Lower bounds from smaller clusters, for a negative biexciton with hole mass 1 and electron mass 12 in a plane

Five point charges move in a continuous plane, with H = Σ pᵢ²/2mᵢ + Σᵢ<ⱼ qᵢqⱼ/rᵢⱼ and ħ = 1. Particles 1 to 5 have charges −1, −1, −1, +1, +1 and masses 12, 12, 12, 1, 1. E is the bottom of the spectrum, at zero total momentum. No exclusion principle is imposed, as if identical particles were bosons or all had different internal states. Labels such as 14 name groups of particles. Bound E by splitting H.

Bounds are rounded outwards (lower ones down, upper ones up). Gaps, and percentages of them, come from the printed numbers.

If H is split into pieces, E is at least the sum of their ground energies. An attraction −g/r with kinetic energy νk²/2, where the momentum k is conjugate to the separation, has the ground energy −2g²/ν. An isolated pair has ν = 1/mᵢ + 1/mⱼ:
attracting pairs | g | ν | energy alone
14, 15, 24, 25, 34, 35 | 1 | 13/12 | −24/13

Drop the repulsions (12, 13, 23, 45) and divide each particle's kinetic energy equally among its attractions. Rounded down, the pairs get ν₁₄ = ν₁₅ = ν₂₄ = ν₂₅ = ν₃₄ = ν₃₅ = 0.375, so E ≥ −2[6 × 1/0.375] = −32.000. Tuning the shares was found to gain under 1%.

At zero total momentum p₁ can be eliminated, and any combination Σcₙpₙ with cⱼ − cᵢ = 1 (and c₁ = 0) is conjugate to the separation of i and j. A semidefinite program picks
k₁₄ = 0.283p₂ + 0.283p₃ + p₄ + 0.2p₅, ν₁₄ = 0.519
k₁₅ = 0.283p₂ + 0.283p₃ + 0.2p₄ + p₅, ν₁₅ = 0.519
k₂₄ = −0.283p₂ + 0.717p₄ − 0.083p₅, ν₂₄ = 0.519
k₂₅ = −0.283p₂ − 0.083p₄ + 0.717p₅, ν₂₅ = 0.519
k₃₄ = −0.283p₃ + 0.717p₄ − 0.083p₅, ν₃₄ = 0.519
k₃₅ = −0.283p₃ − 0.083p₄ + 0.717p₅, ν₃₅ = 0.519
To three decimals, Σνk² is 0.166p₂² + 0.166p₃² + 1.081p₄² + 1.081p₅² + 0.166p₂·p₃ + 0.166p₂·p₄ + 0.166p₂·p₅ + 0.166p₃·p₄ + 0.166p₃·p₅ + 0.168p₄·p₅, and twice the kinetic energy is 0.167p₂² + 0.167p₃² + 1.083p₄² + 1.083p₅² + 0.167p₂·p₃ + 0.167p₂·p₄ + 0.167p₂·p₅ + 0.167p₃·p₄ + 0.167p₃·p₅ + 0.167p₄·p₅. Unrounded, the latter minus the former is positive semidefinite. So E ≥ −2[6 × 1/0.519] ≥ −23.122.

A triple can also keep part of a repulsion. Each takes a positive part of the kinetic form, which fixes its three ν (rounded here, with their shares of the isolated values; the rest of each is spent in triples that lack that pair). Its energy is at least inf (hφ)/φ for its Hamiltonian h and any φ > 0 (Barta). Here log φ is a polynomial of 255 terms in compactified distances, and Bernstein expansions verify the infimum. With optimized shares:
145 (and likewise 245, 345): potential −0.25/r₁₄ − 0.25/r₁₅ + (1/3)/r₄₅, with ν₁₄ = 0.1659 (15%), ν₁₅ = 0.1659 (15%), ν₄₅ = 0.0444 (2.2%). Its pair 14 alone would have −0.7535, and the triple is above −0.7641.
124 (and likewise 125, 134, 135, 234, 235): potential −0.375/r₁₄ − 0.375/r₂₄ + 0.5/r₁₂, with ν₁₄ = 0.3112 (29%), ν₂₄ = 0.3112 (29%), ν₁₂ = 0.0062 (3.7%). Its pair 14 alone would have −0.9038, and the triple is above −0.9836.
So E ≥ −3 × 0.7641 − 6 × 0.9836 ≥ −8.194.

From above, 300 correlated Gaussians give E ≤ −5.073, in ball arithmetic. Relative to that energy:
pieces | E ≥ | gap | seconds
pairs, equal shares | −32.000 | 531% | –
pairs, mixed momenta | −23.122 | 356% | 0.02
triples | −8.194 | 62% | 35
Thus −8.194 ≤ E ≤ −5.073, from the row for triples. Triples close 83% of the gap that pairs leave.

The rest is uncertified. The triples' own trial energies add up to −8.134, so up to about 1.9% of their gap comes from bounding them, and the rest from the splitting. With the repulsions dropped, the best triples would give about −21.6. In the Gaussian state the repulsion is 4.83 (12, 13, 23) and 1.89 (45), or 37% of the pairs' gap of 18.049. Each triple's mean in that state exceeds its bound. The last column is the loss, relative to |E|, of the best splitting without that triple and its copies.
triple | mean | excess, over all copies | loss without it
145 (×3) | −0.3377 | 1.2792 | 24%
124 (×6) | −0.6767 | 1.8414 | 202%

The relaxations' optimal ⟨1/r⟩, beside the Gaussian state's:
pairs | coupling | pairs' optimum | triples' optimum | Gaussians
12, 13, 23 | +1 | dropped | 1.5 | 1.61
14, 15, 24, 25, 34, 35 | −1 | 7.71 | 3.6 | 2.81
45 | +1 | dropped | 0.87 | 1.89